Finite-size gap criteria for a 5-state chain with a matrix-product ground state

On an infinite chain with the states |0⟩, |1⟩, |2⟩, |3⟩, |4⟩, Ω has amplitudes ⋯A(s₁)A(s₂)⋯, where
A(0) = [[0,1,0], [0,0,1], [1,0,0]]
A(1) = [[1,0,0], [0,1,0], [0,0,−1]]
A(2) = [[0,0,0], [1,0,0], [0,−1,0]]
A(3) = [[0,0,1], [1,0,0], [0,1,0]]
A(4) = [[0,0,1], [0,0,0], [0,0,0]]
In H = Σhᵢ, each h projects 2 adjacent sites on the kernel of their density matrix in Ω. Bound the bulk gap Δ.

All bounds are rounded outwards (lower ones down, upper ones up). The percentage width comes from the printed bounds.

The entries of A(s₁)A(s₂) give the 2-site states that occur in Ω:
(1,1): |02⟩ + |03⟩ + |11⟩ + |30⟩ + |40⟩
(1,2): |01⟩ + |10⟩ − |32⟩ + |33⟩ − |42⟩ + |43⟩
(1,3): |00⟩ + |13⟩ + |14⟩ − |31⟩ − |41⟩
(2,1): |00⟩ + |12⟩ + |13⟩ + |21⟩ + |31⟩
(2,2): −|02⟩ + |03⟩ + |11⟩ + |20⟩ + |30⟩
(2,3): −|01⟩ + |10⟩ + |23⟩ + |24⟩ + |33⟩ + |34⟩
(3,1): |01⟩ − |10⟩ − |22⟩ − |23⟩ + |32⟩ + |33⟩
(3,2): |00⟩ + |12⟩ − |13⟩ − |21⟩ + |31⟩
(3,3): |03⟩ + |04⟩ + |11⟩ − |20⟩ + |30⟩
They span 9 of 25 dimensions. Products of length 2 span all 3×3 matrices and 3 sites have exactly 9 zero-energy states. So on any longer stretch those differ only by their end indices, and Ω is the infinite chain's only one. The range of h is the orthogonal complement, spanned by these orthogonal vectors (squared norms in brackets):
φ₁ = |44⟩ (1)
φ₂ = |14⟩ + |41⟩ (2); φ₃ = |00⟩ − |12⟩ − |13⟩ + |21⟩ (4); φ₄ = |00⟩ − |12⟩ + |13⟩ − |14⟩ − |21⟩ + |41⟩ (6); φ₅ = |00⟩ + 3|12⟩ − |13⟩ − 2|14⟩ + |21⟩ − 4|31⟩ + 2|41⟩ (36)
φ₆ = |24⟩ − |34⟩ (2); φ₇ = |42⟩ + |43⟩ (2); φ₈ = |01⟩ + |10⟩ + |42⟩ − |43⟩ (4); φ₉ = |01⟩ − |10⟩ + 2|23⟩ (6); φ₁₀ = |01⟩ − |10⟩ + |22⟩ − |23⟩ + 2|24⟩ − |32⟩ − |33⟩ + 2|34⟩ (14); φ₁₁ = |01⟩ + |10⟩ + 4|22⟩ + 4|32⟩ − |42⟩ + |43⟩ (36); φ₁₂ = 8|01⟩ + 20|10⟩ − 34|22⟩ + 6|23⟩ + 9|24⟩ + 20|32⟩ − 36|33⟩ + 9|34⟩ − 14|42⟩ + 14|43⟩ (3906)
φ₁₃ = |03⟩ − |11⟩ (2); φ₁₄ = |02⟩ + |04⟩ + |20⟩ − |40⟩ (4); φ₁₅ = |03⟩ + |11⟩ − 2|30⟩ (6); φ₁₆ = 3|02⟩ + 2|03⟩ − 9|04⟩ + 2|11⟩ − 3|20⟩ + 2|30⟩ − 9|40⟩ (192)

H² is H plus anticommutators, and only those of overlapping terms can be negative. Projectors obey {h₁,h₂} ≥ −c(h₁ + h₂), where c² is the largest eigenvalue x < 1 of h₁h₂. Its distinct blocks with such an x above 0:
On the 46 states connected to |000⟩ h₁ and h₂ have ranks 31 and 31; x = 0.733
On the 39 states connected to |001⟩ h₁ and h₂ have ranks 24 and 24; x = 0.585
On the 39 states connected to |002⟩ h₁ and h₂ have ranks 24 and 24; x = 0.803
So c ≤ 0.897: H² ≥ (1 − 2c)H has coefficient −0.794 and fails.

Finite-size criteria. Let εₘ be the least nonzero level of m consecutive terms. Here ε₃ ≥ 0.1146, so for weights wⱼ the translates of (Σwⱼhⱼ)² sum to at least ε₃(Σwⱼ)²H/3, by Cauchy–Schwarz. That sum counts the products of terms n apart with weight qₙ = Σwⱼwⱼ₊ₙ. Compared with q₁H², it lacks only products of commuting terms, which are ≥ 0, and h² = h bounds its excess.
Knabe's flat weights: w = (1, 1, 1), q = (3, 2, 1), so 2H² + H ≥ (3²/3)·0.1146H, which is empty unless ε₃ > 1/3.
Gosset and Mozgunov's j(m + 1 − j): w = (3, 4, 3), q = (34, 24, 9), so 24H² + 10H ≥ (10²/3)·0.1146H, which is empty unless ε₃ > 3/10.

The transfer map E(X) = ΣA(s)XA(s)ᵀ is [[1,1,2], [2,1,1], [1,2,1]] on X₁₁,X₂₂,X₃₃ and [[1,1,1], [0,−1,1], [1,1,−1]] on X₁₂,X₂₃,X₃₁ (likewise transposed). From (x + 2)²(x − 4)(x² + x + 1)(x² − x − 1)² = 0 its top eigenvalue is λ = 4, with left eigenvector L = diag(1, 1, 1) and right R = diag(1, 1, 1). The next in modulus is −2, so the correlation length is 1.44.

Upper bound. Superpose, with phases zˣ = e^(ikx), the states in which site x has B in place of A, where B(0) = 3e₁₁ + 2e₂₂, B(1) = −3e₁₃ − 2e₃₂, B(2) = −3e₁₂, B(3) = 4e₁₂, B(4) = 2e₁₂ in matrix units eᵢⱼ. A term of H feels only the copies with B under it, and each φ with N ≠ 0 contributes:
φ | N = ⟨φ|BA + zAB⟩ | tr(N†LNR)/‖φ‖²
φ₂ | 2e₁₂ | 2
φ₃ | ze₁₂ + (2−3z)e₂₃ + (4+3z)e₃₁ | 39/4 + 3 cos k
φ₄ | (2+5z)e₁₂ + (2+3z)e₂₃ + 3ze₃₁ | 17/2 + (16/3) cos k
φ₅ | −11ze₁₂ + (2+9z)e₂₃ + (−4+3z)e₃₁ | 77/12 + (1/3) cos k
φ₇ | 4e₁₁ | 8
φ₈ | 3ze₁₁ + 2e₂₂ + (−2−3z)e₃₃ | 13/2 + 3 cos k
φ₉ | −3ze₁₁ + (2+4z)e₂₂ + (2−3z)e₃₃ | 7 + (2/3) cos k
φ₁₀ | (−2−3z)e₁₁ + (2−4z)e₂₂ + (2−3z)e₃₃ | 23/7 − (8/7) cos k
φ₁₁ | (4+3z)e₁₁ + (2−24z)e₂₂ + (−2−3z)e₃₃ | 103/6 − (5/3) cos k
φ₁₂ | (−16+60z)e₁₁ + (16−18z)e₂₂ + (−40−24z)e₃₃ | 1102/651 − (32/217) cos k
φ₁₃ | 3ze₁₃ + 2e₂₁ + (2+2z)e₃₂ | 21/2 + 4 cos k
φ₁₄ | −2e₁₃ + (2+3z)e₂₁ − 3ze₃₂ | 13/2 + 3 cos k
φ₁₅ | (−2−3z)e₁₃ + (2−6z)e₂₁ + (−2+2z)e₃₂ | 61/6 − (10/3) cos k
φ₁₆ | (−16−6z)e₁₃ + (10−3z)e₂₁ + (−4−5z)e₃₂ | 221/96 + (43/48) cos k
The sum 99.781 + 13.939 cos k, over λ²tr(LR) = 48, is the energy per site: 1.7884 at k = π. Copies 0,1,2,3 sites apart overlap by 55/12, −53/48, 19/16, −179/384, and the Fourier sum of all overlaps is the squared norm per site, 641/57. So Δ ≤ 0.160. The single mode Σₓe^(ikx)(Oₓ − ⟨O⟩)Ω with O = |3⟩⟨0| and k = 0 gives 0.602. Optimizing B on 1, 2, 3 sites (36, 180, 900 parameters, 5 s) gives Δ ≤ 0.135, 0.116, 0.113 at k = π.

The lower bounds from each length follow, but no length makes a finite-size criterion positive. A semidefinite program also finds a γ for which H² − γH splits into positive m-term pieces and positive distant products, so Δ ≥ γ.
m | largest matrix | εₘ ≥ | unknowns in the program | γ | seconds
2 | 46 | 0.1039 | 49 | fails (≈ −0.47) | 0.07
3 | 218 | 0.1146 | 2279 | 0.0597 | 6

So 0.0597 ≤ Δ ≤ 0.113, a width of 47% of the upper bound.